Exact dimer ground states of a spin-1 chain with one dimer per cell

Each cell n ∈ ℤ has spins aₙ and bₙ of length 1 (ħ = 1), in that order. With Tₙ = aₙ + bₙ,

H = D + λV, D = Σₙ 0.5 Tₙ², V = Σₙ [aₙ·Tₙ₊₁ + bₙ₊₁·Tₙ + bₙ₊₂·Tₙ].

Singlets on these dimers have energy 0. Bracket the range −λ₋ ≤ λ ≤ λ₊ in which no state is lower.

Bounds are rounded outwards (lower ones down, upper ones up). Percentages come from the printed bounds.

If C is a spin, or a sum of spins, outside a dimer of total spin T, and has length at most ℓ, then −r T²/2 ≤ C·T ≤ ℓ T²/2, with r = 1 for ℓ = ½ and ℓ + 1 otherwise, the triplet being the worst case. H ≥ 0 as long as each dimer's term in D pays for its terms in λV.

For λ > 0, the terms of V, grouped by dimer, obey (aₙ₋₁ + bₙ₊₁ + bₙ₊₂)·Tₙ ≥ −4 Tₙ²/2, so λ₊ ≥ 1/4. H is also the sum of the translates of

0.18 T₁² + 0.13 T₂² + 0.19 T₃² + λ[0.3 a₁·T₂ + 0.7 a₂·T₃ + 0.38 b₂·T₁ + 0.62 b₃·T₂ + b₃·T₁],

which on a₁…b₃ first turns negative at |λ| = 0.3120 for total spin 0, 0.2710 for 1, 0.3558 for 2 and 0.4862 for 3 (and no sooner for any other), so λ₊ ≥ 0.271.

Any state with ⟨λV⟩ < 0 wins once |λ| > ⟨D⟩/|⟨V⟩|. Trial states that gained little or nothing are left out. As a product state that repeats every cell, couple a₁ with b₂ to a singlet, so that ⟨a₁·b₂⟩ = −2. Per cell this has ⟨D⟩ = 2 and ⟨V⟩ = −4, so λ₊ ≤ 1/2. The best state of a finite run, with singlets elsewhere, gives λ₊ ≤ 0.4642 on a₁…b₃ (total spin 1) and 0.4020 on a₁…b₄ (1). Matrix-product states of bond dimension χ give λ₊ ≤ 0.3511/1.0192 ≤ 0.3445 (χ = 4), 0.5634/1.7614 ≤ 0.3199 (χ = 8), 0.5225/1.6656 ≤ 0.3138 (χ = 16) and 0.5181/1.6605 ≤ 0.3121 (χ = 32). Sharing each term among its copies in a cluster, equally or optimally, gives these lower bounds on λ₊:

best cluster tried of each length | equal shares | optimized | short of 0.3121 by | time
a₁…b₃ | 0.254 | 0.271 | 13% | 0.09 s
a₁…a₄ | 0.254 | 0.271 | 13% | 0.3 s
a₁…b₄ | 0.272 | 0.289 | 7.4% | 4 s

So 0.289 ≤ λ₊ ≤ 0.3121. The lower bound comes from the row a₁…b₄, and the upper from the state with χ = 32, by separate certificates that are not printed.

For λ < 0, the terms of −V, grouped by dimer, obey −(aₙ₋₁ + bₙ₊₁ + bₙ₊₂)·Tₙ ≥ −3 Tₙ²/2, so λ₋ ≥ 1/3. H is also the sum of the translates of

0.25 T₁² + 0.15 T₂² + 0.1 T₃² + λ[0.5 a₁·T₂ + 0.5 a₂·T₃ + 0.5 b₂·T₁ + 0.5 b₃·T₂ + b₃·T₁],

which on a₁…b₃ first turns negative at |λ| = 0.3911 for total spin 1, 0.3913 for 2, 0.4162 for 3 and 0.4469 for 4 (and no sooner for any other), so λ₋ ≥ 0.391.

As a product state that repeats every cell, point a₁, b₁ up. Per cell this has ⟨D⟩ = 3 and ⟨V⟩ = 6, so λ₋ ≤ 1/2. Matrix-product states give λ₋ ≤ 1.1431/2.5415 ≤ 0.4498 (χ = 8), 0.7672/1.7697 ≤ 0.4336 (χ = 16) and 0.7370/1.7126 ≤ 0.4304 (χ = 32). The shares printed above for a₁…b₃ are rounded, so its optimized bound below is higher. Clusters give these lower bounds on λ₋:

best cluster tried of each length | equal shares | optimized | short of 0.4304 by | time
a₁…b₃ | 0.350 | 0.392 | 8.9% | 0.05 s
a₁…a₄ | 0.350 | 0.392 | 8.9% | 0.2 s
a₁…b₄ | 0.363 | 0.400 | 7.1% | 3 s

So 0.4 ≤ λ₋ ≤ 0.4304. The lower bound comes from the row a₁…b₄, and the upper from the state with χ = 32, by separate certificates that are not printed.